Delsarte–Yudin bounds for 84 particles on the sphere S⁴ with the Coulomb repulsion 1/r

N = 84 classical particles lie on the unit sphere in ℝ⁵, and r is the chord between two. The energy E sums 1/r over all 3486 pairs, and E₀ is its minimum.

Bounds are rounded outwards (lower ones down, upper ones up). Gaps come from the printed bounds, and shares of the gap are rounded so that they add up.

With t = x·y = 1 − r²/2, a pair has f(t) = 1/(2 − 2t)^(1/2). The zonal polynomials of S⁴ are P₁ = t, P₂ = (5t² − 1)/4, P₃ = (7t³ − 3t)/4, P₄ = (21t⁴ − 14t² + 1)/8, P₅ = (33t⁵ − 30t³ + 5t)/8, P₆ = (429t⁶ − 495t⁴ + 135t² − 5)/64, P₇ = (715t⁷ − 1001t⁵ + 385t³ − 35t)/64, … By the addition theorem, each structure factor S_k = 1 + (1/42) Σ_pairs P_k(t) is a sum of squares. For h = Σ c_k P_k,
E = 3528 c₀ − 42 h(1) + Σ_pairs (f − h) + 42 Σ_(k≥1) c_k S_k,
so E₀ ≥ 3528 c₀ − 42 h(1) if h ≤ f and c₁, c₂, … ≥ 0.

Where should h touch f? The uniform moments are ⟨t^j⟩ = 0, 1/5, 0, 3/35, 0, 1/21, 0, 1/33, … If S₁ to S_m vanished, a particle's 83 partners would have Σ t^j = 84⟨t^j⟩ − 1 = −1, 79/5, −1, 31/5, −1, 3, −1, 17/11, … up to j = m. Rule m, the Gauss or Radau quadrature for these sums, puts w partners at each root t of a polynomial. As f's derivatives are nonnegative, its Hermite interpolant there is an h ≤ f. Each has c_k ≥ 0, and proves E₀ ≥ 42 Σ w f. The last column is the rule's own 1 + Σ w P_(m+1)(t), which no real configuration can make negative. All entries are calculated from the unrounded t and w.
m | polynomial | t (w) | f(t) | lower bound | S_(m+1)
1 | 83t + 1 | −0.012 (83) | 0.7029 | 2450 | −20
2 | (t + 1)(205t − 37) | −1 (13.54), 0.180 (69.46) | 0.5000, 0.7811 | 2563 | −21
3 | 195t² + 10t − 37 | −0.462 (40.21), 0.411 (42.79) | 0.5848, 0.9211 | 2643.1 | −8.3
4 | (t + 1)(259t² − 54t − 37) | −1 (3.9), −0.288 (46.38), 0.496 (32.73) | 0.5000, 0.6231, 0.9963 | 2665.0 | −8.3
5 | 224t³ + 35t² − 86t − 5 | −0.676 (17.53), −0.057 (42.44), 0.577 (23.03) | 0.5463, 0.6877, 1.087 | 2679.06 | −3.3
6 | (t + 1)(81t³ − 7t² − 27t + 1) | −1 (1.36), −0.555 (23.38), 0.037 (38.56), 0.604 (19.71) | 0.5000, 0.5671, 0.7205, 1.124 | 2682.42 | −1.8
7 | 51t⁴ + 30t³ − 24t² − 10t + 1 | −0.837 (5.26), −0.450 (24.24), 0.085 (35.04), 0.614 (18.46) | 0.5217, 0.5873, 0.7392, 1.138 | 2683.24 | 2.6
At m = 8, the rule has a root outside (−1, 1). Rule 7 has S₉ = 4.8, S₁₀ = −1.0, S₁₁ = −1.6, S₁₂ = 2.0, S₁₃ = 1.1.

For an explicit h of degree 7, round the nodes to −0.8, −0.8, −0.4, −0.4, 0.1, 0.1, 0.6, 0.6 (doubled where h is tangent). Calculated unrounded and shown to 5 decimals, f's divided differences are
order 0: 0.52705, 0.52705, 0.59761, 0.59761, 0.74536, 0.74536, 1.11803, 1.11803
order 1: 0.1464, 0.17642, 0.21343, 0.29548, 0.41409, 0.74536, 1.39754
order 2: 0.07505, 0.09253, 0.1641, 0.23721, 0.66254, 1.30437
order 3: 0.04372, 0.07952, 0.14621, 0.42533, 1.28367
order 4: 0.03977, 0.07411, 0.27912, 0.85834
order 5: 0.03815, 0.14644, 0.57922
order 6: 0.07735, 0.30913
order 7: 0.16556
h = 0.52705 + 0.1464(t + 0.8) + 0.07505(t + 0.8)² + 0.04372(t + 0.8)²(t + 0.4) + 0.03977(t + 0.8)²(t + 0.4)² + 0.03815(t + 0.8)²(t + 0.4)²(t − 0.1) + 0.07735(t + 0.8)²(t + 0.4)²(t − 0.1)² + 0.16556(t + 0.8)²(t + 0.4)²(t − 0.1)²(t − 0.6)
= 0.70705 + 0.35441t + 0.26513t² + 0.19607t³ + 0.15437t⁴ + 0.25633t⁵ + 0.34224t⁶ + 0.16556t⁷
= 0.7896 + 0.52456 P₁ + 0.41888 P₂ + 0.31466 P₃ + 0.20924 P₄ + 0.11833 P₅ + 0.05106 P₆ + 0.01482 P₇.
Here f − h = (t + 0.8)²(t + 0.4)²(t − 0.1)²(t − 0.6)² f⁽⁸⁾(ξ)/40320 ≥ 0, h(1) = 2.4412 and E₀ ≥ 2683.1.

Rule 7 violates S₁₀ ≥ 0. Linear programs go further, with h ≤ f proved in interval arithmetic.
degree | k > 7 held at S_k ≈ 0 | nearest shells t (w) with w ≥ 0.01, uncertified | lower bound | next S_k ≤ −0.002 (k ≤ 24) | seconds
10 | 10 | −0.434 (23.68), 0.089 (34.61), 0.614 (18.39) | 2683.277 | S₁₁ = −2.3 | 0.06
11 | 10, 11 | −0.262 (15.22), 0.115 (30.85), 0.617 (18.05) | 2683.393 | S₁₂ = −0.60 | 0.06
12 | 10, 11, 12 | −0.203 (14.69), 0.125 (28.99), 0.617 (17.96) | 2683.420 | S₁₉ = −0.28 | 0.07
19 | 10, 11, 12, 19 | −0.198 (14.57), 0.126 (28.85), 0.617 (17.95) | 2683.421 | – | 0.09

The best of 1000 numerical descents has, numerically, 21 kinds of site, with t from −1 to 0.718. Its verified energy gives 2683.421 ≤ E₀ ≤ 2684.272. Random positions average 2788.8, so the correlation energy (the amount that the upper bound saves) is 104.5. Relative to the correlation energy, the gap is 224% at degree 1, 116% at 2, 39% at 3, 18% at 4, 5.0% at 5, 1.8% at 6, 0.99% at 7, 0.95% at 10, 0.84% at 11, 0.82% at 12 and 0.81% at 19.

Of the remaining gap of 0.851, Σ (f − h) supplies 63.9% (all shares are uncertified, and from unrounded values). Here the trial's pairs are assigned to the relaxed optimum's nearest shell in t:
r | partners, relaxed | partners, trial | share of gap
0.875 | 18.0 | 18.81 | 53.8%
1.322 | 28.9 | 25.67 | 8.2%
1.548 | 14.6 | 17 | 0.4%
1.669 | 0.21 | 3 | under 0.1%
1.755 | 17.9 | 17.05 | 0.8%
1.926 | 3.17 | 0.48 | 0.1%
1.988 | 0.36 | 1 | 0.6%
The S_k supply 36.1%, with 1.7% from those that the next table leaves out. Forbidding P_k at degree 19 adds the last column to the relative gap. A 0 means zero within the solvers' tolerance.
k | c_k | relaxed S_k | trial S_k | share of gap | loss
1 | 0.525 | 0 | 0 | 0% | 664%
2 | 0.420 | 0 | 0.00011 | 0.2% | 192%
5 | 0.119 | 0 | 0 | 0% | 15%
6 | 0.0514 | 0 | 0.038 | 9.5% | 3.4%
7 | 0.0134 | 0 | 0 | 0% | 0.55%
8 | 0 | 3.3 | 4.7 | 0% | 0
9 | 0 | 3.0 | 0 | 0% | 0
10 | 0.00249 | 0 | 1.5 | 17.9% | 0.050%
12 | 0.00122 | 0 | 1.1 | 6.8% | 0.025%

No slack term can exceed the gap, so a ground state has every r ≥ 0.33 (by interval bounds on the last f − h; the trial's least is 0.750) and S₁ ≤ 0.851/(42c₁) ≤ 0.039, or |Σx| ≤ 1.9.